A donor near a hard surface in a strong magnetic field

A unit charge sits at the origin, and the electron is kept to −1 < z by a hard wall, with no image forces. In effective atomic units the nonrelativistic electron has H = ½(p + A)² − 50 − 1/r, with A = 50(−y, x, 0), so B = 100, and the lowest Landau level is at 0. In the 3D continuum, enclose E, the lowest level with L_z = 0.

Bounds, including those on constants and percentages, are rounded outwards (lower ones down, upper ones up), as are the least and greatest depths. Gaps and percentages come from the printed numbers.

The Landau level n costs 100n. Let Vₙ(z) be the attraction's element between levels 0 and n. A unit charge at the origin has V₀ = √50·g, with ζ = √50·|z| and g = √π exp(ζ²) erfc ζ. That peaks at √(50π) ≤ 12.54, where (Vₙ/V₀)² = 1/4, 9/64 and 25/256 for n = 1, 2, 3, and falls as 1/|z| − 0.01/|z|³. On n ≥ 1, a computed matrix norm gives 1/r ≤ 1.61n√B, so the attraction uses at most 1.61/√100 ≤ 0.17 of those levels' cost. Completing the square on them puts E between the lowest levels of the 1D wells V₀ and
  W = V₀ + Y/0.83,  Y = Σ Vₙχₙ over all n ≥ 1.
Freezing z gives χₙ = Vₙ/(100n), and Schur's test allows the smoothed χₙ = (100n + ½p_z²)⁻¹Vₙ, taken on the whole line. The table's Y is summed from unrounded Vₙ.
z | axial attraction | V₀ | V₁ | V₂ | frozen Y | smoothed Y
0 | ∞ | 12.5 | 6.27 | 4.7 | 0.69 | 0.35
0.025 | 40.0 | 10.4 | 4.26 | 2.8 | 0.25 | 0.19
0.05 | 20.0 | 8.76 | 2.98 | 1.7 | 0.11 | 0.10
0.1 | 10.0 | 6.56 | 1.56 | 0.70 | 0.027 | 0.034
0.2 | 5.00 | 4.21 | 0.534 | 0.15 | 0.0030 | 0.0046
0.5 | 2.00 | 1.93 | 0.0651 | 0.0059 | 4.2e-5 | 5.6e-5
2 | 0.500 | 0.499 | 0.00123 | 9.0e-6 | 1.5e-8 | 1.5e-8

The nodes of u″ = −q²u, q² = 2(depth + ε), count the levels below ε. Take ε = −4.52 with the frozen W's greatest depth in each step, and ε = −2.88 with V₀'s least. Start from u(−1) = 0, and carry q and u′/u unrounded.
z | greatest | q | final u′/u | least | q | final u′/u
−1 to −0.39 | 2.43 | 2.04i | 2.41 | 0.99 | 1.94i | 2.34
−0.39 to −0.25 | 3.55 | 1.39i | 2.01 | 2.41 | 0.970i | 1.87
−0.25 to −0.17 | 4.76 | 0.693 | 1.70 | 3.53 | 1.14 | 1.53
−0.17 to −0.11 | 6.26 | 1.87 | 1.35 | 4.73 | 1.92 | 1.20
−0.11 to −0.07 | 7.83 | 2.57 | 1.03 | 6.22 | 2.58 | 0.888
−0.07 to −0.03 | 10.3 | 3.40 | 0.541 | 7.73 | 3.11 | 0.481
−0.03 to −0.01 | 12.2 | 3.92 | 0.231 | 10 | 3.77 | 0.194
−0.01 to 0.02 | 13.4 | 4.21 | −0.303 | 10.7 | 3.95 | −0.276
0.02 to 0.05 | 11.2 | 3.66 | −0.712 | 8.75 | 3.43 | −0.635
0.05 to 0.09 | 8.9 | 2.96 | −1.09 | 6.91 | 2.84 | −0.984
0.09 to 0.14 | 6.98 | 2.22 | −1.42 | 5.38 | 2.24 | −1.30
0.14 to 0.21 | 5.42 | 1.34 | −1.72 | 4.05 | 1.53 | −1.61
0.21 to 0.31 | 4.07 | 0.949i | −1.96 | 2.95 | 0.374 | −1.94
0.31 to 0.5 | 2.97 | 1.76i | −2.18 | 1.92 | 1.39i | −2.47
Beyond 0.5 the depths 1.94 and 0 add a node if u′/u < −2.27 and −2.40. With 0 and 1 nodes, −4.52 ≤ E ≤ −2.88.

With fine steps, and χ₁ to χ_N smoothed and used in the trial f(z)(|0⟩ + Σχₙ|n⟩):
N | lower | upper | gap/binding | seconds
0 | −3.741 | −3.671 | 1.9% | 0.2
1 | −3.729 | −3.700 | 0.78% | 0.2
3 | −3.726 | −3.708 | 0.48% | 0.2
10 | −3.724 | −3.711 | 0.35% | 0.2
40 | −3.724 | −3.712 | 0.32% | 0.2
Relative gaps use the electron's binding energy at the best upper bound, 3.712. The adiabatic approximation, which keeps V₀ alone, has its level between −3.672 and −3.671. So the fine steps account for a gap of at most 0.027%, and that approximation misses between 1.0% and 1.5% of the binding.

The adiabatic state has ⟨V₀⟩ ≈ 5.14, ⟨z⟩ ≈ 0.037 and √⟨z²⟩ ≈ 0.319 (uncertified), and rms distance from the axis √(2/100) ≈ 0.141.

Varying the wall's z:
wall's z | lower | upper
1 | −0.180053 | −0.180030
0 | −0.46374 | −0.46352
−0.2 | −1.1169 | −1.1130
−0.5 | −2.981 | −2.969
−1 | −3.724 | −3.712
−2 | −3.797 | −3.785